Ising chain, with J₁, J₂, J₃, J₄, K, L and h

An infinite chain has spins σ = ±1. The energy is the sum over i of w = J₁σᵢ₋₁σᵢ + J₂σᵢ₋₂σᵢ + J₃σᵢ₋₃σᵢ + J₄σᵢ₋₄σᵢ + Kσᵢ₋₂σᵢ₋₁σᵢ + Lσᵢ₋₄σᵢ₋₂σᵢ − hσᵢ. Bound the least energy per site, E₀, over all sequences, for (J₁, J₂, J₃, J₄, K, L, h) = (−1, −2, 2, 2, 1, −2, 2), (1, 8, 8, 1, −4, 1, 4) and (−3, 5, −1, −5, 3, 1, 8).

A sequence is a walk v → v′ on 16 states, the last four symbols, and w(x) is the cost of appending x. For any function u, u(v′) − u(v) telescopes, so E₀ ≥ min [w + u(v′) − u(v)] over all steps. Any cycle's mean cost is an upper bound, and the best u reaches the minimum mean cycle.

For (−1, −2, 2, 2, 1, −2, 2), no step is cheaper than appending − to ++−−, so E₀ ≥ −1 − 2 − 2 − 2 − 1 − 2 + 2 = −8.

v | w(+) | w(−)
++++ | −2 | 2
+++− | −2 | 2
++−+ | 4 | −4
++−− | 8 | −8
+−++ | −6 | 6
+−+− | −6 | 6
+−−+ | 0 | 0
+−−− | 4 | −4
−+++ | −2 | 2
−++− | −2 | 2
−+−+ | −4 | 4
−+−− | 0 | 0
−−++ | −6 | 6
−−+− | −6 | 6
−−−+ | −8 | 8
−−−− | −4 | 4

Write the state as abde. A linear program finds the best polynomial u of each degree.
Karp's algorithm finds the cycle (+++−−−−), which gives E₀ ≤ −26/7. Gaps are relative to the full range of the energy per site, from the minimum to the maximum mean cycle, 115/14.
Degree 1, 4 coefficients: u = (d + e − b)/2 gives E₀ ≥ −7, a gap of 40%.
Degree 2, 10 coefficients: u = (5d + 7e + 2bd − b)/2 gives E₀ ≥ −5, a gap of 16%.
Degree 3, 14 coefficients: u = (2b + 16d + 31e − 9ab + 10ad + 3bd + 11be + 8de + 9abd − 10ade)/14 gives E₀ ≥ −26/7. Then no excess Δ = w + u(v′) − u(v) + 26/7 is negative:

v | u | Δ(+) | Δ(−)
++++ | 71/14 | 12/7 | 0
+++− | −9/14 | 16/7 | 0
++−+ | −1/14 | 74/7 | 0
++−− | −89/14 | 134/7 | 0
+−++ | 39/14 | 0 | 24/7
+−+− | 3/14 | 0 | 60/7
+−−+ | 15/14 | 38/7 | 0
+−−− | −29/14 | 58/7 | 0
−+++ | 71/14 | 12/7 | 0
−++− | −7/2 | 36/7 | 20/7
−+−+ | 5/2 | 0 | 38/7
−+−− | −13/14 | 40/7 | 18/7
−−++ | 39/14 | 0 | 24/7
−−+− | −37/14 | 20/7 | 80/7
−−−+ | −3/2 | 0 | 74/7
−−−− | −25/14 | 0 | 54/7

Δ vanishes along −−−− → −−−+ → −−++ → −+++ → +++− → ++−− → +−−− → −−−−, which repeats (+++−−−−), so E₀ = (3J₁ − J₂ − 5J₃ − 5J₄ − K + 3L + h)/7 = −26/7. No other cycle ties. A cheapest fault, …(+++−−−−) ++++−−−− (+++−−−−)…, pays 12/7 on −+++ → ++++. Now vary J₂ alone. As E₀ is concave, certificates at the crossings and limits (not shown) prove the whole table.

a ground state | E₀ | range
(+) | J₂ | J₂ ≤ −4
(+++−+−) | (J₂ − 8)/3 | −4 ≤ J₂ ≤ −14/5
(+++−−−−) | (−28 − J₂)/7 | −14/5 ≤ J₂ ≤ 7/2
(++−−−−) | (−10 − J₂)/3 | 7/2 ≤ J₂ ≤ 5
(++−−−) | (−10 − 3J₂)/5 | 5 ≤ J₂ ≤ 10
(++−−) | 2 − J₂ | J₂ ≥ 10

For (1, 8, 8, 1, −4, 1, 4), no step is cheaper than appending + to +−−−, so E₀ ≥ −1 − 8 − 8 + 1 − 4 − 1 − 4 = −25.

v | w(+) | w(−)
++++ | 11 | −11
+++− | 17 | −17
++−+ | 1 | −1
++−− | −9 | 9
+−++ | −5 | 5
+−+− | 1 | −1
+−−+ | −15 | 15
+−−− | −25 | 25
−+++ | 7 | −7
−++− | 13 | −13
−+−+ | 1 | −1
−+−− | −9 | 9
−−++ | −9 | 9
−−+− | −3 | 3
−−−+ | −15 | 15
−−−− | −25 | 25

Karp's algorithm finds the cycle (+++−−), which gives E₀ ≤ −57/5. Gaps are relative to the full range, 182/5.
Degree 1, 4 coefficients: u = 7e/2 gives E₀ ≥ −18, a gap of 18%.
Degree 2, 10 coefficients: u = (3b + 9e − 4ad − 10ae − 7be)/2 gives E₀ ≥ −13, a gap of 4.4%.
Degree 3, 14 coefficients: u = (19a + 5b + 24d + 35e + 13ab − 23ad − 33be − 29abd)/10 gives E₀ ≥ −57/5. Then no excess Δ = w + u(v′) − u(v) + 57/5 is negative:

v | u | Δ(+) | Δ(−)
++++ | 11/10 | 112/5 | 0
+++− | 7/10 | 172/5 | 0
++−+ | 67/10 | 78/5 | 0
++−− | 63/10 | 0 | 22/5
+−++ | 99/10 | 8/5 | 56/5
+−+− | −37/10 | 6 | 18/5
+−−+ | 39/10 | 0 | 82/5
+−−− | −97/10 | 0 | 182/5
−+++ | 51/10 | 72/5 | 0
−++− | 47/10 | 132/5 | 0
−+−+ | −101/10 | 162/5 | 84/5
−+−− | −21/2 | 84/5 | 106/5
−−++ | 15/2 | 0 | 88/5
−−+− | −61/10 | 22/5 | 10
−−−+ | 39/10 | 0 | 82/5
−−−− | −97/10 | 0 | 182/5

Δ vanishes along ++−− → +−−+ → −−++ → −+++ → +++− → ++−−, which repeats (+++−−), so E₀ = (J₁ − 3J₂ − 3J₃ + J₄ + K − 3L − h)/5 = −57/5. No other cycle ties. A cheapest fault, …(+++−−) −+++−− (+++−−)…, pays 22/5 on ++−− → +−−−. Now vary L alone.

a ground state | E₀ | range
(++−−−−) | (3L − 8)/3 | L ≤ −37/3
(++−−−) | (3L − 38)/5 | −37/3 ≤ L ≤ −46/9
(+++−−−) | −32/3 | −46/9 ≤ L ≤ −2/9
(+++−−) | (−54 − 3L)/5 | −2/9 ≤ L ≤ 7
(++++−−) | −8 − L | L ≥ 7

For (−3, 5, −1, −5, 3, 1, 8), no step is cheaper than appending + to ++−+, so E₀ ≥ −3 − 5 − 1 − 5 − 3 − 1 − 8 = −26.

v | w(+) | w(−)
++++ | −8 | 8
+++− | −8 | 8
++−+ | −26 | 26
++−− | −14 | 14
+−++ | −6 | 6
+−+− | −6 | 6
+−−+ | −24 | 24
+−−− | −12 | 12
−+++ | 0 | 0
−++− | 0 | 0
−+−+ | −14 | 14
−+−− | −2 | 2
−−++ | 2 | −2
−−+− | 2 | −2
−−−+ | −12 | 12
−−−− | 0 | 0

Karp's algorithm finds the cycle (+++−), which gives E₀ ≤ −10. Gaps are relative to the full range, 94/5.
Degree 1, 4 coefficients: u = −6a − 6b gives E₀ ≥ −14, a gap of 21%.
Degree 2, 10 coefficients: u = (17d + 12e + 7ad − 7a − 8ab − 2ae − 10bd)/4 gives E₀ ≥ −10. Then no excess Δ = w + u(v′) − u(v) + 10 is negative:

v | u | Δ(+) | Δ(−)
++++ | 9/4 | 2 | 13
+++− | −11/4 | 0 | 11
++−+ | −19/4 | 0 | 47
++−− | −39/4 | 0 | 23
+−++ | 45/4 | 0 | 5
+−+− | 25/4 | 5 | 10
+−−+ | −23/4 | 0 | 41
+−−− | −43/4 | 7 | 24
−+++ | 29/4 | 5 | 0
−++− | 1/4 | 5 | 0
−+−+ | 29/4 | 0 | 23
−+−− | 1/4 | 2 | 1
−−++ | 33/4 | 11 | 0
−−+− | 5/4 | 18 | 7
−−−+ | −7/4 | 8 | 25
−−−− | −35/4 | 17 | 10

Δ vanishes along +++− → ++−+ → +−++ → −+++ → +++−, which repeats (+++−), so E₀ = (2J₄ − K + L − h)/2 = −10. The only other such cycle, (++−−), shares no state with it, so there is no residual entropy. Now vary K alone.

a ground state | E₀ | range
(+) | K − 11 | K ≤ 1
(++−−) | −10 | 1 ≤ K ≤ 3
(+++−) | (−17 − K)/2 | 3 ≤ K ≤ 29/3
(++−) | (−11 − 3K)/3 | K ≥ 29/3